Counting the bound states of a sum of exponentials

A particle in three dimensions has H = −∇² + V with V = −4e^(−r) − e^(−2r) (ħ²/2m = 1). How many levels E₀ < E₁ < … lie below the continuum among s states? Also enclose the highest of them.

Bounds are rounded outwards (lower ones down, upper ones up). Gaps and percentages come from the rounded numbers as printed.

All levels below are those among s states. On u = rψ, with u(0) = 0, H acts as −u″ + Vu. Put z = 1 − e^(−r) ∈ (0, 1), so that z′ = 1 − z and V = −5 + 6z − z². The continuum starts at 0, which is also the min–max value of any level that doesn't exist.

The Hulthén potential V₀ = −4/z has levels eₙ = −(4 + (n + 1)²)²/(2n + 2)² while (n + 1)² < 4, and a continuum from −4. Since
  z(V − V₀ − 4) = 4 − 9z + 6z² − z³ = (1 − z)²(4 − z) ≥ 0
min–max gives E₁ ≥ −4 + 4 = 0. So there is at most one level among s states.

Take u = (1 + 7z/5)φ with φ = z e^(−3r/5), so that u′/φ = 1/z + 6/5 − 91z/25. Averaging over the normalized φ², ⟨zⁿ⁺¹⟩/⟨zⁿ⟩ = 5(n + 3)/(5n + 21), so ⟨1/z²⟩ = 88/25, ⟨1/z⟩ = 8/5, ⟨z⟩ = 5/7, ⟨z²⟩ = 50/91, ⟨z³⟩ = 1250/2821 and ⟨z⁴⟩ = 3125/8463. Then
  norm = ⟨1 + 14z/5 + 49z²/25⟩ = 1 + 2 + 14/13 = 53/13
  kinetic = ⟨1/z² + 12/(5z) − 146/25 − 1092z/125 + 8281z²/625⟩ = 88/25 + 96/25 − 146/25 − 156/25 + 182/25 = 64/25
  potential = ⟨−5 − 8z + 6z² + 224z³/25 − 49z⁴/25⟩ = −5 − 40/7 + 300/91 + 1600/403 − 875/1209 = −35300/8463
and E₀ ≤ (64/25 − 35300/8463)/(53/13) < −0.39517. That is below 0, so the count among s states is exactly one.

For real W(r), integrating ‖u′ + Wu‖² by parts gives H = A†A + U, with A = d/dr + W and U = V + W′ − W² (it is enough to treat u that vanish near r = 0). As A†A ≥ 0, E₀ ≥ inf U, and a number lies under U if the difference can be written with no negative term. With W = a/z + bz, U = −(a² + a)/z² + a/z − 2ab + b − 5 + (6 − b)z − (b² + 1)z², and inf U is largest near a = −0.678 and b = 1.45. For W = 17z/12 − 2/(3z),
  W′ = 2/(3z²) − 2/(3z) + 17/12 − 17z/12 and W² = 4/(9z²) − 17/9 + 289z²/144
  U = 2/(9z²) − 2/(3z) − 61/36 + 55z/12 − 433z²/144
  z²(U + 13/20) = 2/9 − 2z/3 − 47z²/45 + 55z³/12 − 433z⁴/144 = (z − 2/5)²[(1 − z)(199/240 + 433z/144) + 287/3600] + (27/100)(z − 8/15)² ≥ 0
so E₀ ≥ −13/20 = −0.65.

So −0.65000 ≤ E₀ ≤ −0.39517, a gap of 64% of its binding energy. Numerically (uncertified) E₀ ≈ −0.395500. On the same scale the lower bound misses it by 64%, and the upper by 0.083%.